Ranking eight arrangements of Be₂H⁷⁺ at R = 0.8 bohr

Two electrons move in the continuum around fixed charges Z = 4, 4 and 1. In atomic units Ĥ is the sum of h = −∇²/2 − ΣZ/r for each electron and the Coulomb energies among the electrons and among the centres. With R = 0.8, the shapes are:
(a) Be(1) and Be(2) are each a distance R from H, at an angle of 30° (C2v, in the yz plane)
(b) Be(1) and Be(2) are each a distance R from H, at an angle of 45° (C2v, in the yz plane)
(c) Be(1) and Be(2) are each a distance R from H, at an angle of 90° (C2v, in the yz plane)
(d) Be(1) and H are each a distance R from Be(2), at an angle of 90° (Cs)
(e) Be(1) and Be(2) are each a distance R from H, at an angle of 120° (C2v, in the yz plane)
(f) Be(1) and H are each a distance R from Be(2), at an angle of 120° (Cs)
(g) Be(1) and Be(2) are each a distance R from H, at an angle of 150° (C2v, in the yz plane)
(h) Be(1), Be(2) and H form an equilateral triangle of side R (C2v, in the yz plane)
How are their lowest singlets and triplets ordered?

Bounds are rounded outwards (lower ones down, upper ones up). Widths come from the printed bounds.

Each shape's own Coulomb energy, and certified bounds on its lowest one-electron levels, are:

shape | centres' energy | lower bounds on the levels of h
(a) | 16/0.4141 + 2·4/0.8 ≈ 48.64 | 1a₁ −20.455, 1b₂ −11.393, 2a₁ −8.804
(b) | 16/0.6123 + 2·4/0.8 ≈ 36.131 | 1a₁ −17.371, 1b₂ −12.236, 2a₁ −8.228
(c) | 2·4/0.8 + 16/1.1314 ≈ 24.142 | 1a₁ −13.455, 1b₂ −12.217, 2a₁ −7.033
(d) | 4/0.8 + 16/0.8 + 4/1.131 ≈ 28.54 | 1a′ −15.253, 2a′ −12.303, 3a′ −7.460
(e) | 2·4/0.8 + 16/1.3856 ≈ 21.547 | 1a₁ −12.544, 1b₂ −11.902, 2a₁ −6.793
(f) | 4/0.8 + 16/0.8 + 4/1.3856 ≈ 27.887 | 1a′ −15.131, 2a′ −12.227, 3a′ −7.167
(g) | 2·4/0.8 + 16/1.5455 ≈ 20.353 | 1a₁ −12.146, 1b₂ −11.713, 2a₁ −6.780
(h) | 2·4/0.8 + 16/0.8 = 30 | 1a₁ −15.475, 1b₂ −12.440, 2a₁ −7.730

The electrons' repulsion is positive, so filling those levels gives a lower bound, called bare. Bazley's bound restores part of the repulsion, by the Cauchy–Schwarz inequality 1/r₁₂ ≥ (Q r₁₂ Q)⁻¹ on a set Q of orbital pairs. Correlated Gaussians give the upper bound. If that lies below Bazley's bound ρ on the next level of the same symmetry (or a later one, if several are treated together), their residual, weighted by the inverse kinetic energy, gives a third lower bound (Temple and Lehmann). The lowest singlet has no node and so is totally symmetric, while for other spins the lower bounds are taken over every symmetry and Gaussians are tried in the likeliest. The leading configurations' weights are uncertified. Energies below include the centres' own, unrounded. Each enclosure's width is divided by the difference between the table's highest and lowest upper bounds, and braces group overlapping enclosures.

singlet | lowest found | bare | Bazley | best enclosure | width
(a) | ¹A₁ (1a₁)² over 99% | 7.727 | 10.342 | [10.5230272, 10.5230634] | 0.00027%
(b) | ¹A₁ (1a₁)² 99% | 1.389 | 3.534 | [3.67123053, 3.67124015] | 0.000072%
(c) | ¹A₁ (1a₁)² 92% | −2.768 | −1.338 | [−1.2706614, −1.2706269] | 0.00026%
(d) | ¹A′ (1a′)² 98% | −1.971 | −0.142 | [−0.015125, −0.014918] | 0.0015%
(e) | ¹A₁ (1a₁)² 82% | −3.541 | −2.375 | [−2.3501645, −2.3501167] | 0.00036%
(f) | ¹A′ (1a′)² 98% | −2.376 | −0.554 | [−0.439262, −0.439089] | 0.0013%
(g) | ¹A₁ (1a₁)² 74% | −3.940 | −2.935 | [−2.9096395, −2.9095991] | 0.00030%
(h) | ¹A₁ (1a₁)² 98% | −0.950 | 0.880 | [0.9887654, 0.9887838] | 0.00014%

So (g) < (e) < (c) < (f) < (d) < (h) < (b) < (a), with (g) the lowest of these by at least 0.5594346. Of 28 comparisons with the upper bounds, the bare bounds settle 20, Bazley's 28 and the best 28. Without the centres' energy the order is (a) < (b) < (h) < (d) < (f) < (c) < (e) < (g).

triplet | lowest found | bare | Bazley | best enclosure | width
(a) | ³B₂ 1a₁ 1b₂ over 99% | 16.789 | 18.438 | [18.4728470, 18.4729115] | 0.00030%
(b) | ³B₂ 1a₁ 1b₂ over 99% | 6.524 | 7.950 | [7.9818189, 7.9818357] | 0.000079%
(c) | ³B₂ 1a₁ 1b₂ over 99% | −1.530 | −0.596 | [−0.5735883, −0.5735431] | 0.00021%
(d) | ³A′ 1a′ 2a′ over 99% | 0.979 | 2.188 | [2.2366234, 2.2367160] | 0.00044%
(e) | ³B₂ 1a₁ 1b₂ over 99% | −2.899 | −2.122 | [−2.1158798, −2.1158417] | 0.00018%
(f) | ³A′ 1a′ 2a′ over 99% | 0.528 | 1.726 | [1.7522675, 1.7523633] | 0.00045%
(g) | ³B₂ 1a₁ 1b₂ over 99% | −3.507 | −2.812 | [−2.7966415, −2.7966046] | 0.00017%
(h) | ³B₂ 1a₁ 1b₂ over 99% | 2.085 | 3.303 | [3.3281506, 3.3281621] | 0.000054%

So (g) < (e) < (c) < (f) < (d) < (h) < (b) < (a), with (g) the lowest of these by at least 0.6807248. Of 28 comparisons with the upper bounds, the bare bounds settle 25, Bazley's 28 and the best 28. Without the centres' energy the order is (a) < (b) < (h) < (d) < (f) < (c) < (e) < (g).